The spatial extent of cis-HSiSH from energy bounds alone

HSiSH is a chain H–Si–S–H′ with dihedral angle τ (0° is cis), with z pointing from Si to S and H in the yz plane on the +y side. It has Si–H = 1.53 Å, Si–S = 2.16 Å, S–H′ = 1.36 Å, ∠HSiS = 95°, ∠H′SSi = 102° and τ = 0°. Ĥ is the Coulomb Hamiltonian of 8 electrons (24 more are frozen) in 8 orbitals: 11a′² 12a′² 3a″² 13a′² of Hartree–Fock (RHF) in cc-pVDZ, and the 4 virtual combinations closest to the STO-3G space. Its rounded integrals define a finite-basis problem, not the continuum one. Energies are in mEh, with totals counted from E(RHF) = −687.608 Eh. The Fock levels are 11a′ −556 (49% on S), 12a′ −427 (65% on S), 3a″ −395 (91% on S), 13a′ −346 (79% on Si), 4a″ 129 (91% on Si), 14a′ 318 (68% on Si), 15a′ 374 (39% on S) and 16a′ 470 (44% on Si). Percentages are uncertified weights of orbitals on atoms and, below, of vectors in excitations i → a of the RHF determinant (only the largest are listed).

ψ is the lowest of 924 ¹A′ states (in Cs), and A is the spatial extent, Σr² over the 8 active electrons, about the centre of nuclear charge (in a₀²). Operators are projected on these states. Enclose ⟨A⟩ in ψ from the concavity of the lowest energy of Ĥ + λA, using a sharp floor under the second level and these trial states, found anew at each λ in fixed orbitals: configuration interaction truncated by excitation rank. Bounds are rounded outwards. Widths are taken from the printed bounds; other table entries, intermediate steps and diagnostics use unrounded values.

As exceptions, the worked example's bounds on ⟨A⟩, its δ, each λ* and ratios quoted in the text come from the printed numbers. The Ritz bound U is rounded up, and Temple's L down.

Shell by shell, RHF gives 2×10.243 (11a′) + 2×11.031 (12a′) + 2×8.575 (3a″) + 2×14.881 (13a′) ≈ 89.46. A's spectrum lies between A₋ = 64.4 and A₊ = 105.7. With ψ as a trial state, the lowest ¹A′ level of Ĥ + λ(A − 89.5) obeys E₀(λ) ≤ E₀(0) + λ(⟨A⟩ − 89.5). So ⟨A⟩ is enclosed by a Ritz bound U ≥ E₀(0) and Temple's L = E − σ²/(β − E) ≤ E₀(±λ), where E and σ are a trial state's mean energy and spread. β is the second level (at λ = 0, 85% 3a″ → 4a″) rounded down, and is proved by an untimed Cholesky factorization after lifting the lowest state. λ is in mEh per a₀².

CISDT (299 functions) has U = −34.59. At λ = 10, L = −43.322 − 38.160²/(217 + 43.322) ≈ −48.92, so ⟨A⟩ ≥ 89.5 + (−48.92 + 34.59)/10 ≈ 88.0. At λ = −10, L = −39.560 − 36.926²/(230 + 39.560) ≈ −44.62, so ⟨A⟩ ≤ 89.5 + (−34.59 + 44.62)/10 ≈ 90.6.
λ | E | σ | β | L | ⟨A⟩
−50 | −165.94 | 29.4 | 101 | −169.17 | ≤ 92.2
−20 | −56.39 | 33.9 | 214 | −60.65 | ≤ 90.9
−10 | −39.56 | 36.9 | 230 | −44.62 | ≤ 90.6
−5 | −35.49 | 38.0 | 233 | −40.87 | ≤ 90.8
−2 | −34.56 | 38.4 | 233 | −40.07 | ≤ 92.3
0 | −34.60 | 38.5 | 232 | −40.18 | –
2 | −35.18 | 38.6 | 230 | −40.81 | ≥ 86.3
5 | −37.11 | 38.6 | 227 | −42.76 | ≥ 87.8
10 | −43.32 | 38.2 | 217 | −48.92 | ≥ 88.0
20 | −68.15 | 37.0 | 176 | −73.76 | ≥ 87.5
50 | −272.23 | 61.6 | −182 | −314.33 | ≥ 83.9

Summed over excited states, the uncertified curvature −E₀″(0) is χ = 2×3.09²/405 (82% 13a′ → 14a′) + 2×2.65²/683 (49% 12a′ 3a″ → 4a″ 15a′) + 2×3.88²/694 (43% 11a′ → 15a′) + 2×1.40²/733 (35% 12a′ 3a″ → 4a″ 15a′) + … ≈ 0.136. If the uncertainty δ = U − L(0) = 5.59 and χ stayed constant, ±λ would give a width of 2δ/λ + χλ, which is least, 2.5, at λ* = √(11.18/0.136) ≈ 9.1. Of the actual 2.6, rounding aside, about 56% comes from curvature, 38% from the errors of L and the rest from the error of U. Upper bounds E cannot replace L: doing so at λ = ±0.05 would claim [89.3433, 89.3501], and miss the true 89.3405.

For each trial space, trying round λ in a range set by λ*, the excitation gap and A's spread, and with the width in units of 0.120, the distance from RHF's 89.461 to the uncertified true 89.341:
trial | dimension | ms each | δ | λ* | best λ tried | lower | upper | width
RHF | 1 | <0.1 | 160 | 49 | ±20 | 73 | 103 | 250
CISD | 87 | 0.4 | 9.5 | 12 | ±10 | 87.3 | 91.1 | 32
CISDT | 299 | 3 | 5.6 | 9.1 | ±10 | 88.0 | 90.6 | 22
CISDTQ | 625 | 15 | 0.21 | 1.8 | ±2 | 89.09 | 89.58 | 4.1
CISDTQ5 | 837 | 41 | 0.042 | 0.79 | ±1 | 89.23 | 89.46 | 1.9
CISDTQ56 | 913 | 55 | 0.0011 | 0.13 | ±0.1 | 89.322 | 89.359 | 0.31

From CISDT to CISDTQ56, δ shrinks 5100-fold and the width 70-fold. The RHF value, 89.4607, is first excluded by CISDTQ5, and CISDTQ56 proves that correlation in this space lowers ⟨A⟩ by 0.101 to 0.139 a₀². Of the uncertified shift, −0.120, changes of occupation (chiefly 11a′ −0.017, 13a′ −0.030, 4a″ +0.028, 14a′ +0.019 and 15a′ +0.017) supply −0.154. The other 0.034 is off-diagonal, A_pq times the density matrix, with its largest terms from 13a′–14a′ (2×2.70×(−0.0178) ≈ −0.096), 13a′–16a′ (2×1.36×0.0203 ≈ 0.055) and 3a″–4a″ (2×0.215×0.0639 ≈ 0.027).

Varying Si–S, with new orbitals, CISDTQ56 gives:
Si–S | RHF value | β − U | δ | λ | lower | upper
1.90 Å | 83.83 | 332 | 0.00044 | ±0.1 | 83.675 | 83.697
2.16 Å | 89.46 | 267 | 0.0011 | ±0.1 | 89.322 | 89.359
2.50 Å | 97.85 | 202 | 0.0028 | ±0.2 | 97.724 | 97.788
2.90 Å | 110.75 | 149 | 0.0045 | ±0.2 | 110.663 | 110.757
3.50 Å | 135.55 | 106 | 0.0040 | ±0.2 | 135.68 | 135.80

So ⟨A⟩ rises at each step from 1.90 Å to 3.50 Å.